Five protons in the 0h11/2 shell with an attraction in J = 6 pairs alone: bounds on the lowest I = 7/2 level

Five protons occupy one j = 11/2 orbit, a finite basis of 12 states. In MeV,
H = −n₆,
where n_J counts the pairs of angular momentum J = 0, 2, …, 10. The lowest level thus has as many J = 6 pairs as its quantum numbers permit. Bound E, the lowest of the four levels with total spin I = 7/2.

Bounds are rounded outwards (lower ones down, upper ones up), and the certificate's collected terms down. Gaps and percentages come from the printed numbers.

⟨H⟩ depends only on the mean n_J ≥ 0, so minimizing it under any conditions that every state obeys bounds E from below. There are 5·4/2 = 10 pairs, so E ≥ 10·(−1) = −10. Written as a sum over pairs, I² fixes X = 6 n₂ + 20 n₄ + 42 n₆ + 72 n₈ + 110 n₁₀ at I(I + 1) + 5·3·j(j + 1) = 63/4 + 2145/4 = 552. These sum rules give −8.06, at n₆ = 137/17 and n₁₀ = 33/17.

The square of the rank-k multipole operator (k = 2, …, 11) can't be negative. Recoupled into pairs, it is G_k = 5 + 2 Σ R_k(J) n_J ≥ 0, with R_k(J) = −12{11/2 11/2 J; 11/2 11/2 k} (a 6j symbol). With v particles unpaired (the seniority), the quasi-spin Casimir gives n₀ = (5 − v)(9 − v)/24. The levels divide into 1 with v = 3 and 3 with v = 5, so n₀ ≤ 1/2.

Of these 11 inequalities the minimum violates two. Each step imposes the violated one that raises the bound most. Bounds come from the unrounded minima.
1. G₅ = 5 − (14586 n₀ − 102 n₂ − 5695 n₄ + 4953 n₆ − 2445 n₈ + 4851 n₁₀)/7293 is −1.76 there. Imposing G₅ ≥ 0 gives E ≥ −7.09, at n₆ ≈ 7.08, n₈ ≈ 1.75 and n₁₀ ≈ 1.17. In its place, G₉ (which was −1.3) would give −7.09.
2. G₉ = 5 − (646646 n₀ − 260338 n₂ + 35853 n₄ + 250705 n₆ + 53767 n₈ + 1859 n₁₀)/323323 is −0.788 there. Imposing G₉ ≥ 0 gives E ≥ −6.59, at n₂ ≈ 0.438, n₆ ≈ 6.58, n₈ ≈ 1.45 and n₁₀ ≈ 1.54. In its place, G₂ (which was −0.58) would give −6.95.
Now all 11 hold. For a certificate, subtract the conditions with rounded multipliers, collect terms, and give all 10 pairs the lowest coefficient:
H ≥ H − 0.3848 G₅ − 0.6337 G₉ − 0.007454 (X − 552)
≥ −0.9779 + 2.0370 n₀ − 0.5604 n₂ − 0.3793 n₄ − 0.5604 n₆ − 0.5604 n₈ − 0.5604 n₁₀
≥ −0.9779 − 10·0.5604 ≥ −6.59.
Leaving out one group at a time, the linear program falls to −8.06 without the odd-rank G_k, and can spare seniority or the even-rank G_k.

Trial states in this sector bound E from above. The one of seniority 3, with n_J ≈ 0.50, 1.11, 2.10, 1.89, 1.56, 2.83, gives E ≤ −1.88. One of greatest G₂, with n_J ≈ 0.05, 2.32, 1.61, 1.71, 1.04, 3.27, gives E ≤ −1.70. The best I = 7/2 vector in 43 determinants (20 ms), with n_J ≈ 0.0003, 0.78, 1.42, 4.00, 1.77, 2.03, gives E ≤ −4.00. The best vector's excess of 2.59 MeV over −6.59 comes from the certificate's terms (multiplier times value in the unrounded state), led by 0.6337·2.06 for G₉ (50%), 0.3848·2.64 for G₅ (39%) and 0.1811·1.42 for n₄ (10%). The other 1% is rounding.

For O of the form a†a†a† (T1) or a†a†a (T2), the three-body terms of O†O + OO† ≥ 0 cancel, which leaves 28 matrix conditions on the n_J, of size ≤ 6. Step 2 violates 17, above all T2 at rank 15/2. That one implies 188 n₀ + 25 n₂ + 184 n₄ − 47 n₆ − 16 n₈ + 34 n₁₀ ≥ 0, where step 2 has −269, and this cut alone gives −6.37. With all 28, a minimum (uncertified) has n_J ≈ 0, 0.52, 1.19, 4.86, 1.48, 1.95.
conditions | E ≥ | gap | time
sum rules | −8.06 | 200% | <1 ms
linear program | −6.59 | 128% | 1 ms
+ T1 | −5.61 | 79% | 20 ms
+ T2 | −4.87 | 43% | 50 ms
Gaps to the upper bound are shares of the 2.03 MeV of binding below −1.97, the mean energy of all states. So −4.87 ≤ E ≤ −4.00 MeV, with the lower bound from the T2 row, whose own certificate isn't printed.

Nearby spins have these numbers of levels, two lower bounds and upper bound.
I | levels | linear program | + T1, T2 | E ≤
1/2 | 1 | −6.70 | −4.95 | −1.68
3/2 | 2 | −6.68 | −4.94 | −3.69
5/2 | 3 | −6.64 | −4.91 | −3.77
7/2 | 4 | −6.59 | −4.87 | −4.00
9/2 | 4 | −6.52 | −4.82 | −3.09
11/2 | 5 | −6.44 | −4.72 | −4.07
13/2 | 4 | −6.34 | −4.59 | −3.83
15/2 | 5 | −6.23 | −4.43 | −3.15
The ground state lies at or below −4.07. Run on all 17 possible spins, listed or not, the linear program leaves I ≤ 27/2 for it, the least bound among the rest being −4.04 at I = 29/2. Adding T1 and T2 leaves I ≤ 17/2, the least bound among the rest being −4.04 at I = 29/2, where only the linear program was run.